Rydberg blockade on a king's graph with vacancies (14 atoms), at detuning Δ = 2

14 atoms sit on a square grid of spacing 1 (dots are empty):
  1  .  .  .  2
  3  4  .  5  6
  7  8  .  .  9
 10 11 12 13 14
A radius of 1.6 blockades 24 pairs: 1–3, 1–4, 2–5, 2–6, 3–4, 3–7, 3–8, 4–7, 4–8, 5–6, 5–9, 6–9, 7–8, 7–10, 7–11, 8–10, 8–11, 8–12, 9–13, 9–14, 10–11, 11–12, 12–13, 13–14. No such pair may be doubly excited. In units of half the Rabi frequency, H = −Σ σˣᵢ − Δk on the allowed configurations, where k counts excited atoms and Δ = 2. Bound the lowest energy E₀.

Bounds, including those on Hψ/ψ, ⟨k⟩ and the cliques' levels, are rounded outwards (lower ones down, upper ones up). Widths come from the printed bounds.

Keeping the blockade only inside the cliques {1,3,4}, {2,5,6}, {7,8,10,11}, {9,13,14}, {12} enlarges the space, which can only lower the energy. Each clique is then a superatom whose drive grows as √size, with lowest level −(2 + √(4 + 4×4))/2 > −3.237, −(2 + √(4 + 4×3))/2 = −3 and −(2 + √(4 + 4×1))/2 > −2.415, so E₀ ≥ −3.237 − 3×3 − 2.415 = −14.652.

Off-diagonal elements are ≤ 0, so E₀ ≥ min Hψ/ψ for any ψ > 0 (Barta). The N(k) configurations with k excitations leave at most F(k) atoms free to be excited. Take ψ = 1ᵏ. Then Hψ/ψ (last column) is lowest for an excited set that leaves the most free:
k | N | such a set | its free atoms | F | −k − 2k − F ≥
0 | 1 | {} | {1…14} | 14 | −14
1 | 14 | {1} | {2,5…14} | 11 | −14
2 | 67 | {1,2} | {7…14} | 8 | −14
3 | 130 | {10,12,14} | {1…6} | 6 | −15
4 | 96 | {1,7,12,14} | {2,5,6} | 3 | −15
5 | 16 | {1,2,7,9,12} | {} | 0 | −15
So this ψ gives E₀ ≥ −15.00. From above, ψ = 1.3ᵏ weights the rows by N×1.69ᵏ ≈ 1, 23.7, 191, 627, 783, 221. The unrounded weights give ⟨k⟩ ≥ 3.531, so E₀ ≤ −(2 + 2/1.3)⟨k⟩ ≤ −12.49.

Now let ψ be any function of k. Barta gives E₀ ≥ −14.91 if every ratio r(k) = ψ(k+1)/ψ(k) has F(k)r(k) ≤ 14.91 − 2k − k/r(k−1). Rounding each down:
  r(0) = 14.91/14 → 1.065
  r(1) = (14.91 − 2 − 1/1.065)/11 → 1.088
  r(2) = (14.91 − 4 − 2/1.088)/8 → 1.133
  r(3) = (14.91 − 6 − 3/1.133)/6 → 1.043
  r(4) = (14.91 − 8 − 4/1.043)/3 → 1.024
and finally 14.91 − 10 − 5/1.024 ≈ 0.027 ≥ 0. This is a tridiagonal eigenproblem with squared off-diagonals (k+1)F(k) = 14, 22, 24, 24, 15. Rayleigh's upper bound replaces F(k) by its mean (k+1)N(k+1)/N(k), giving 14, 2²×67/14 ≈ 19.1, 3²×130/67 ≈ 17.5, 4²×96/130 ≈ 11.8, 5²×16/96 ≈ 4.17.

Or each excited atom brings its own factor:
atoms | neighbours | factor | true occupation ≈
1 | 1: {3,4} | 1.14 | 0.38
2 | 2: {5,6} | 1.1 | 0.37
14 | 14: {9,13} | 1.32 | 0.71
5, 6 | 5: {2,6,9} | 0.97 | 0.19
10 | 10: {7,8,11} | 1.35 | 0.70
12 | 12: {8,11,13} | 1.75 | 0.83
13 | 13: {9,12,14} | 0.58 | 0.005
3, 4 | 3: {1,4,7,8} | 0.96 | 0.19
9 | 9: {5,6,13,14} | 1.14 | 0.10
11 | 11: {7,8,10,12} | 0.43 | 0.005
7 | 7: {3,4,8,10,11} | 1.1 | 0.10
8 | 8: {3,4,7,10,11,12} | 0.4 | 0.002
Of the 324 configurations, none is worse than the first of these three:
  none excited, all free: −2×1.14 − 2×1.1 − 2×0.96 − 2×0.97 − 0.4 − 1.35 − 0.43 − 1.75 − 0.58 − 1.32 ≥ −14.170
  {10,12,14} excited, {1…6} free: −6 − 1/1.35 − 1/1.75 − 1/1.32 − 1.14 − 1.1 − 2×0.96 − 2×0.97 ≥ −14.170
  {5,10,12,14} excited, {1,3,4} free: −8 − 1/0.97 − 1/1.35 − 1/1.75 − 1/1.32 − 1.14 − 2×0.96 ≥ −14.161
So E₀ ≥ −14.170, against −15.00 with one factor.

Barta's and Rayleigh's bounds, each optimized separately, with parameters counted after symmetry and widths relative to the 3.4404 that driving provably gains below −10:
  ψ(k), from the two tridiagonal eigenvalues (5 parameters): [−14.9003, −12.5985], 67%
  a factor per excited atom (12 parameters): [−14.1483, −13.3938], 22%
  × a function of k (16 parameters): [−13.9904, −13.3954], 17%
  × a factor per free atom (24 parameters, 0.1 s): [−13.5580, −13.4359], 3.5%
  × pair factors at distance 2 in the blockade graph (31 parameters, 0.1 s): [−13.5436, −13.4362], 3.1%
  eigenvector (all 324 configurations): [−13.4405, −13.4404]

Elsewhere ψ(k) gives [−3.02, −2.86] at Δ = −4, [−8.37, −7.07] at Δ = 0 and [−100.75, −100.20] at Δ = 20. For large Δ the ends approach −5Δ − 15/Δ and −5Δ − 4.17/Δ.